Rotating before bounding: a compass model in a field on an open chain of five sites

Each site has a spin ½ with Pauli matrices X, Y, Z, and a string is a product of these. Enclose the lowest eigenvalue E₀ of
  (a) H = −2Z₁Z₂ − X₂X₃ − Z₃Z₄ − 2X₄X₅ − Y₁ − Y₂ − Y₃ − Y₄ − Y₅
  (b) H = −2X₁X₂ − 2Z₂Z₃ − X₃X₄ − Z₄Z₅ − Z₁ − 2Z₂ − 2Z₃ − 2Z₄ − Z₅
  (c) H = 2Z₁Z₂ − 2X₂X₃ − 2Z₃Z₄ + 2X₄X₅ − Y₁ − 2Y₂ − 2Y₃ − 2Y₄ − Y₅

Bounds, including intermediate ones, are rounded outwards (lower ones down, upper ones up). Percentages come from the rounded numbers as printed.

(a) A sum Σ aP of mutually anticommuting strings squares to Σ a², so it is at least −√(Σ a²). Splitting the terms into such groups,
  −2Z₁Z₂ − Y₂ − X₂X₃ ≥ −√(4 + 1 + 1) = −√6
  −Z₃Z₄ − Y₄ − 2X₄X₅ ≥ −√(1 + 1 + 4) = −√6
  −Y₁ − Y₃ − Y₅ ≥ −3 (term by term)
and E₀ ≥ −3 − 2√6 ≥ −7.8990.

A unitary U = exp(iθG/2) keeps the spectrum but changes this bound, so G and θ can be chosen to improve it. A string P that anticommutes with G becomes U†PU = cP + i·sPG, where c = cos θ and s = sin θ. G = X₁Z₂ with c = 0.96, s = 0.28 sends
  −2Z₁Z₂ → −1.92Z₁Z₂ + 0.56Y₁, −X₂X₃ → −0.96X₂X₃ − 0.28X₁Y₂X₃, −Y₁ → −0.96Y₁ − 0.28Z₁Z₂, −Y₂ → −0.96Y₂ + 0.28X₁X₂
and gives H′ = −2.2Z₁Z₂ − 0.4Y₁ − 0.96X₂X₃ − 0.28X₁Y₂X₃ − Z₃Z₄ − 2X₄X₅ − 0.96Y₂ + 0.28X₁X₂ − Y₃ − Y₄ − Y₅.
G = X₄Z₅ with c = 0.96, s = −0.28 sends
  −Z₃Z₄ → −0.96Z₃Z₄ − 0.28Z₃Y₄Z₅, −2X₄X₅ → −1.92X₄X₅ + 0.56Y₅, −Y₄ → −0.96Y₄ + 0.28Z₄Z₅, −Y₅ → −0.96Y₅ − 0.28X₄X₅
and gives H″ = −2.2Z₁Z₂ − 0.4Y₁ − 0.96X₂X₃ − 0.28X₁Y₂X₃ − 0.96Z₃Z₄ − 0.28Z₃Y₄Z₅ − 2.2X₄X₅ − 0.4Y₅ − 0.96Y₂ + 0.28X₁X₂ − Y₃ − 0.96Y₄ + 0.28Z₄Z₅.

Grouping again,
  −0.4Y₁ + 0.28X₁X₂ ≥ −0.489
  −2.2Z₁Z₂ − 0.96Y₂ − 0.96X₂X₃ ≥ −2.586
  −0.28X₁Y₂X₃ − Y₃ − 0.28Z₃Y₄Z₅ ≥ −1.076
  −0.96Z₃Z₄ − 0.96Y₄ − 2.2X₄X₅ ≥ −2.586
  0.28Z₄Z₅ − 0.4Y₅ ≥ −0.489
so E₀ ≥ −7.226.

For an upper bound, use the original H and start from the state with Y₁ = Y₂ = Y₃ = Y₄ = Y₅ = 1. Apply U in turn for
  G = Z₄X₅, c₁ = 21/29, s₁ = 20/29
  G = X₁Z₂, c₂ = 21/29, s₂ = −20/29
  G = X₂Z₃, c₃ = 24/25, s₃ = 7/25
  G = X₃Z₄, c₄ = 24/25, s₄ = −7/25
Only products of the fixed strings have nonzero means in the starting state, so ⟨Z₁Z₂⟩ = −s₂c₃ = 96/145, ⟨X₂X₃⟩ = s₃ = 7/25, ⟨Z₃Z₄⟩ = −c₃s₄ = 168/625, ⟨X₄X₅⟩ = s₁c₄ = 96/145, ⟨Y₁⟩ = c₂ = 21/29, ⟨Y₂⟩ = c₂c₃ = 504/725, ⟨Y₃⟩ = c₃c₄ = 576/625, ⟨Y₄⟩ = c₁c₄ = 504/725, ⟨Y₅⟩ = c₁ = 21/29. This gives ⟨H⟩ = −2·(96/145) − 7/25 − 168/625 − 2·(96/145) − 21/29 − 504/725 − 576/625 − 504/725 − 21/29 ≤ −6.9572.

Hence −7.226 ≤ E₀ ≤ −6.9572, a gap of 3.9% of the trial energy's depth below the spectrum's mean (at 0). Numerically (uncertified) E₀ ≈ −6.9907, so the lower bound has 88% of the slack.

(b) Grouping the terms,
  −2X₁X₂ − 2Z₂ ≥ −√(4 + 4) = −2√2
  −X₃X₄ − 2Z₄ ≥ −√(1 + 4) = −√5
  −Z₁ − 2Z₃ − 2Z₂Z₃ − Z₅ − Z₄Z₅ ≥ −7 (term by term)
and E₀ ≥ −7 − 2√2 − √5 ≥ −12.0645.

G = X₁Y₂Z₃ with c = 0.6, s = −0.8 sends
  −2X₁X₂ → −1.2X₁X₂ − 1.6Z₂Z₃, −2Z₂Z₃ → −1.2Z₂Z₃ + 1.6X₁X₂, −X₃X₄ → −0.6X₃X₄ + 0.8X₁Y₂Y₃X₄, −Z₁ → −0.6Z₁ − 0.8Y₁Y₂Z₃, −2Z₂ → −1.2Z₂ + 1.6X₁X₂Z₃
and gives H′ = 0.4X₁X₂ − 2.8Z₂Z₃ − 0.6X₃X₄ + 0.8X₁Y₂Y₃X₄ − Z₄Z₅ − 0.6Z₁ − 0.8Y₁Y₂Z₃ − 1.2Z₂ + 1.6X₁X₂Z₃ − 2Z₃ − 2Z₄ − Z₅.

Grouping again,
  −0.6Z₁ + 0.4X₁X₂ ≥ −0.722
  −1.2Z₂ − 0.8Y₁Y₂Z₃ ≥ −1.443
  −2Z₃ ≥ −2
  1.6X₁X₂Z₃ − 2.8Z₂Z₃ − 0.6X₃X₄ ≥ −3.281
  0.8X₁Y₂Y₃X₄ − 2Z₄ ≥ −2.155
  −Z₅ ≥ −1
  −Z₄Z₅ ≥ −1
so E₀ ≥ −11.601.

For an upper bound, use the original H and take these blocks side by side (unnormalized, with Z = 1 on ↑):
  5|↑↑↑⟩ + |↓↓↑⟩ on sites 1, 2 and 3, with ⟨Z₁⟩ = ⟨Z₂⟩ = ⟨Z₂Z₃⟩ = 12/13, ⟨X₃⟩ = 0, ⟨Z₃⟩ = 1, ⟨X₁X₂⟩ = 5/13
  |↑↑⟩ on sites 4 and 5, with ⟨X₄⟩ = 0, ⟨Z₄⟩ = ⟨Z₅⟩ = ⟨Z₄Z₅⟩ = 1
A term's mean is the product of its parts' means in the blocks. This gives ⟨H⟩ = −2·(5/13) − 2·(12/13) − 1 − 12/13 − 2·(12/13) − 2 − 2 − 1 = −148/13 ≤ −11.3846.

Hence −11.601 ≤ E₀ ≤ −11.3846, a gap of 1.9% of the trial energy's depth below the spectrum's mean (at 0). Numerically E₀ ≈ −11.4584, so the lower bound has 66% of the slack.

(c) Grouping the terms,
  2Z₁Z₂ − 2Y₂ − 2X₂X₃ ≥ −√(4 + 4 + 4) = −2√3
  −2Z₃Z₄ − 2Y₄ + 2X₄X₅ ≥ −√(4 + 4 + 4) = −2√3
  −Y₁ − 2Y₃ − Y₅ ≥ −4 (term by term)
and E₀ ≥ −4 − 4√3 ≥ −10.9283.

G = X₁Z₂ with c = 0.96, s = −0.28 sends
  2Z₁Z₂ → 1.92Z₁Z₂ + 0.56Y₁, −2X₂X₃ → −1.92X₂X₃ + 0.56X₁Y₂X₃, −Y₁ → −0.96Y₁ + 0.28Z₁Z₂, −2Y₂ → −1.92Y₂ − 0.56X₁X₂
and gives H′ = 2.2Z₁Z₂ − 0.4Y₁ − 1.92X₂X₃ + 0.56X₁Y₂X₃ − 2Z₃Z₄ + 2X₄X₅ − 1.92Y₂ − 0.56X₁X₂ − 2Y₃ − 2Y₄ − Y₅.
G = X₄Z₅ with c = 0.96, s = 0.28 sends
  −2Z₃Z₄ → −1.92Z₃Z₄ + 0.56Z₃Y₄Z₅, 2X₄X₅ → 1.92X₄X₅ + 0.56Y₅, −2Y₄ → −1.92Y₄ − 0.56Z₄Z₅, −Y₅ → −0.96Y₅ + 0.28X₄X₅
and gives H″ = 2.2Z₁Z₂ − 0.4Y₁ − 1.92X₂X₃ + 0.56X₁Y₂X₃ − 1.92Z₃Z₄ + 0.56Z₃Y₄Z₅ + 2.2X₄X₅ − 0.4Y₅ − 1.92Y₂ − 0.56X₁X₂ − 2Y₃ − 1.92Y₄ − 0.56Z₄Z₅.

Grouping again,
  −0.4Y₁ − 0.56X₁X₂ ≥ −0.689
  2.2Z₁Z₂ − 1.92Y₂ − 1.92X₂X₃ ≥ −3.495
  0.56X₁Y₂X₃ − 2Y₃ + 0.56Z₃Y₄Z₅ ≥ −2.152
  −1.92Z₃Z₄ − 1.92Y₄ + 2.2X₄X₅ ≥ −3.495
  −0.56Z₄Z₅ − 0.4Y₅ ≥ −0.689
so E₀ ≥ −10.52.

For an upper bound, use the original H and start from the state with Y₁ = Y₂ = Y₃ = Y₄ = Y₅ = 1. Apply U in turn for
  G = Z₄X₅, c₁ = 4/5, s₁ = −3/5
  G = X₁Z₂, c₂ = 4/5, s₂ = 3/5
  G = X₂Z₃, c₃ = 12/13, s₃ = 5/13
  G = X₃Z₄, c₄ = 12/13, s₄ = −5/13
Then ⟨Z₁Z₂⟩ = −s₂c₃ = −36/65, ⟨X₂X₃⟩ = s₃ = 5/13, ⟨Z₃Z₄⟩ = −c₃s₄ = 60/169, ⟨X₄X₅⟩ = s₁c₄ = −36/65, ⟨Y₁⟩ = c₂ = 4/5, ⟨Y₂⟩ = c₂c₃ = 48/65, ⟨Y₃⟩ = c₃c₄ = 144/169, ⟨Y₄⟩ = c₁c₄ = 48/65, ⟨Y₅⟩ = c₁ = 4/5. This gives ⟨H⟩ = 2·(−36/65) − 2·(5/13) − 2·(60/169) + 2·(−36/65) − 4/5 − 2·(48/65) − 2·(144/169) − 2·(48/65) − 4/5 = −1682/169 ≤ −9.9526.

Hence −10.52 ≤ E₀ ≤ −9.9526, a gap of 5.7% of the trial energy's depth below the spectrum's mean (at 0). Numerically E₀ ≈ −10.0022, so the lower bound has 91% of the slack.